Frustrating spins 1/2 on a polyhedron of 4 triangles and 8 quadrilaterals

All 12 sites have spin s = 1/2. H = Σ J Sᵢ·Sⱼ over 22 bonds:
J = 1 on 1–2, 2–3, 3–7, 4–5, 4–9, 5–6, 6–7, 7–8, 7–11, 8–9, 10–11, 10–12
J = x on 1–3, 1–6, 2–5, 3–4, 4–11, 5–9, 6–8, 8–12, 9–10, 11–12
As x rises from 0, bound the first point x* at which the ground state's total spin changes.

Bounds are rounded outwards (lower ones down, upper ones up), and the intercepts and slopes of the states' lines are rounded up. Percentages come from the printed bounds.

Write H = A + xB. For x ≤ 0, Lieb–Mattis applies to the sublattices {1,3,4,6,8,11,12} and {2,5,7,9,10}, of spins 7×1/2 = 7/2 and 5×1/2 = 5/2, so S = 1. Let E be the lowest energy with S = 1, and F that of the other 6 sectors. Certified diagonalization (<0.1 s) gives, at x = 0:
S | multiplets | energy ≥ | slope ⟨B⟩ ≤
0 | 132 | −4.926 | 0.983
1 | 297 | −5.162 | 1.432
2 | 275 | −4.302 | 1.466
3 | 154 | −2.933 | 1.817
4 | 54 | −1.452 | 1.899
The 2 sectors left out have energy ≥ 0.331.

Split B into solvable pieces, with S(…) summing spins:
  0.5 S₁·S(3,6) ≥ −0.5×(1/2)×(1 + 1) = −0.5; likewise S₁₂·S(8,11)
  0.5 S₃·S(1,4) ≥ −0.5×(1/2)×(1 + 1) = −0.5; likewise S₁₁·S(4,12)
  0.5 S₄·S(3,11) ≥ −0.5×(1/2)×(1 + 1) = −0.5
  0.5 S₅·S(2,9) ≥ −0.5×(1/2)×(1 + 1) = −0.5; likewise S₉·S(5,10)
  0.5 S₆·S(1,8) ≥ −0.5×(1/2)×(1 + 1) = −0.5; likewise S₈·S(6,12)
  0.5 S₂·S₅ ≥ −0.5×(1/2)×(1/2 + 1) = −0.375; likewise S₉·S₁₀
Pairs in several pieces get their full J: 2×0.5 = 1 on 1–3, 1–6, 2–5, 3–4, 5–9, 6–8 (and pairs equivalent by symmetry). So B ≥ −2×0.5 − 2×0.5 − 0.5 − 2×0.5 − 2×0.5 − 2×0.375 = −5.25. By Weyl, F ≥ −4.926 − 5.25x while E's state at x = 0 gives E ≤ −5.161 + 1.432x, so x* ≥ 0.235/6.682 ≥ 0.0351.

E and F are concave, so they lie above their chords and below their states' lines ⟨A⟩ + x⟨B⟩. The spin holds while one of E's lines is under F's chords, and has changed once one of F's lines is under E's chords. A coarse scan first finds the spin changed at x = 0.5, so start there.
x = 0.5: E ≥ −4.779 with line −4.661 − 0.233x, and F ≥ −5.173 (S = 0) with line −4.135 − 2.075x.
  −5.161 + 1.432x minus F's chord is −0.235 at 0 and 0.728 at 0.5, so x* ≥ 0.5×0.235/0.963 ≥ 0.12.
  −4.135 − 2.075x minus E's chord is 1.027 at 0 and −0.3935 at 0.5, so x* ≤ 0.5×1.027/1.4205 ≤ 0.37.
x = 0.2: E ≥ −4.917 with line −5.113 + 0.985x, and F ≥ −4.782 (S = 0) with line −4.664 − 0.586x.
  [0, 0.2] is safe: at worst, at 0.2, −4.916 < −4.782.
  −5.113 + 0.985x minus F's chord is −0.134 at 0.2 and 0.5525 at 0.5, so x* ≥ 0.2 + 0.3×0.134/0.6865 ≥ 0.258.
  −4.664 − 0.586x minus E's chord is 0.1358 at 0.2 and −0.178 at 0.5, so x* ≤ 0.2 + 0.3×0.1358/0.3138 ≤ 0.330.
x = 0.35: E ≥ −4.804 with line −4.976 + 0.497x, and F ≥ −4.92 (S = 0) with line −4.468 − 1.289x.
  −5.113 + 0.985x minus F's chord is −0.134 at 0.2 and 0.15175 at 0.35, so x* ≥ 0.2 + 0.15×0.134/0.28575 ≥ 0.270.
  −4.468 − 1.289x minus E's chord is 0.1912 at 0.2 and −0.11515 at 0.35, so x* ≤ 0.2 + 0.15×0.1912/0.30635 ≤ 0.294.
x = 0.28: E ≥ −4.8469 with line −5.0551 + 0.7442x, and F ≥ −4.8422 (S = 0) with line −4.5793 − 0.9385x.
  [0.2, 0.28] is safe: at worst, at 0.28, −4.846 < −4.843.
  −5.0551 + 0.7442x minus F's chord is −0.004524 at 0.28 and 0.12537 at 0.35, so x* ≥ 0.28 + 0.07×0.004524/0.129894 ≥ 0.2824.
  −4.5793 − 0.9385x minus E's chord is 0.00482 at 0.28 and −0.103775 at 0.35, so x* ≤ 0.28 + 0.07×0.00482/0.108595 ≤ 0.2832.

So 0.2824 ≤ x* ≤ 0.2832. The width is 0.28% of the lower end, and Weyl's bound reached 12% of that end. To first order in x, S = 0 would cross at (−4.926 + 5.162)/(1.432 − 0.983) ≈ 0.526. Classical spins start to cant near 0.102. Further diagonalization finds a ground state with S = 0 at x = 0.284, 0.5, 1, 1.5, 2, 3, 5 and 10.